The Neumann gap of a polyomino of 20 squares

· · A · · ·
· B C D E ·
· F G H I J
· K L M N O
P Q R · S ·
T · · · · ·

With ∂ψ/∂n = 0 on the boundary of these 20 unit squares, the continuum −∇² has λ₁ = 0. Bound λ₂. How good are the upper bounds from its area and moments?

Bounds are rounded outwards (lower ones down, upper ones up). Widths and ratios come from the printed bounds.

Let m be the mean of ψ on a square. Over adjacent pairs, Σ(m − m′)² ≤ ∫|∇ψ|², and the variance within the squares is at most ∫|∇ψ|²/π². Adding the variances between and within them gives 1/λ₂ ≤ 1/a + 1/π², where a is the gap of the squares' graph Laplacian.

Dropping BF, DH, EI, KL, LM, MN, NO and QR leaves a tree. Join every pair of squares by its path. By Cauchy–Schwarz, 20/a is at most the largest total length of the paths through one link.

link | smaller side | sizes | each side's summed distances to it | total length
GH | HIJMNOS | 7, 13 | 12, 28 | 7×13 + 13×12 + 7×28 = 443
FG | FKPQT | 5, 15 | 10, 32 | 5×15 + 15×10 + 5×32 = 385
HI | IJNOS | 5, 15 | 6, 42 | 5×15 + 15×6 + 5×42 = 375
FK | KPQT | 4, 16 | 6, 47 | 4×16 + 16×6 + 4×47 = 348
CG | ABCDE | 5, 15 | 5, 37 | 5×15 + 15×5 + 5×37 = 335
KQ | PQT | 3, 17 | 3, 63 | 3×17 + 17×3 + 3×63 = 291
PQ | PT | 2, 18 | 1, 80 | 2×18 + 18×1 + 2×80 = 214
IJ | JO | 2, 18 | 1, 60 | 2×18 + 18×1 + 2×60 = 174
IN | NS | 2, 18 | 1, 60 | 2×18 + 18×1 + 2×60 = 174
CD | DE | 2, 18 | 1, 54 | 2×18 + 18×1 + 2×54 = 162
GL | LR | 2, 18 | 1, 44 | 2×18 + 18×1 + 2×44 = 142
PT | T | 1, 19 | 0, 98 | 19 + 98 = 117
JO | O | 1, 19 | 0, 78 | 19 + 78 = 97
NS | S | 1, 19 | 0, 78 | 19 + 78 = 97
DE | E | 1, 19 | 0, 72 | 19 + 72 = 91
LR | R | 1, 19 | 0, 62 | 19 + 62 = 81
AC | A | 1, 19 | 0, 56 | 19 + 56 = 75
BC | B | 1, 19 | 0, 56 | 19 + 56 = 75
HM | M | 1, 19 | 0, 52 | 19 + 52 = 71

So a ≥ 20/443 and λ₂ ≥ 0.0449. The full Laplacian has the diagonal (1, 2, 4, 3, 2, 3, 4, 4, 4, 2, 3, 4, 3, 4, 2, 2, 3, 2, 1, 1). With 0.184 taken off it, the pivots are 0.816, 1.82, 2.04, 2.33, 1.39, 2.08, 2.32, 2.43, 2.22, 1.37, 1.99, 2.01, 0.803, −0.676, 8.53, 1.82, 2.09, 1.57, 0.540, 0.00039. Only N's is negative, so a > 0.184 and λ₂ ≥ 0.180. From above, try a bilinear ψ with these corner values:

  ·   ·  −3  −3   ·   ·   ·
  ·   0  −2  −4  −7  −9   ·
  ·   1   0  −3  −7 −10 −12
  ·   6   4  −1  −7 −11 −12
 21  15   9   3  −8 −11 −13
 22  20  11   9 −11 −11   ·
 24  24   ·   ·   ·   ·   ·

Summed from A to T, ∫|∇ψ|² = (10 + 28 + 52 + 76 + 40 + 136 + 154 + 160 + 76 + 16 + 406 + 304 + 472 + 76 + 16 + 166 + 420 + 208 + 36 + 64)/6 = 486, ∫ψ² = (328 + 16 + 208 + 1030 + 2470 + 340 + 76 + 808 + 2794 + 4564 + 2800 + 658 + 610 + 3118 + 4978 + 13768 + 7014 + 2404 + 3798 + 18256)/36 = 3891/2 and ∫ψ = 3/4. Without its mean, ψ gives λ₂ ≤ 0.250. On triangles of diameter h, Crouzeix–Raviart elements with Liu's correction, and conforming linear ones, give these lower and upper bounds:

h | edges | lower | upper | width/upper | time
1 | 133 | 0.203 | 0.252 | 19% | 8 ms
1/2 | 506 | 0.216 | 0.235 | 8.1% | 20 ms
1/4 | 1972 | 0.2212 | 0.2286 | 3.2% | 40 ms
1/8 | 7784 | 0.2233 | 0.2263 | 1.3% | 0.3 s (also bounding λ₃ to λ₆)

From the picture's lower left corner, the centroid is (59/20, 3), the variances of x and y are 2797/1200 and 26/15, and their covariance is 19/40. So 2x + y, less its mean, gives λ₂ ≤ 0.386, which is 1.7 times the table's 0.2263. The disc of equal area (Szegő–Weinberger) gives 1.8412²π/20 ≤ 0.533, or 2.4 times.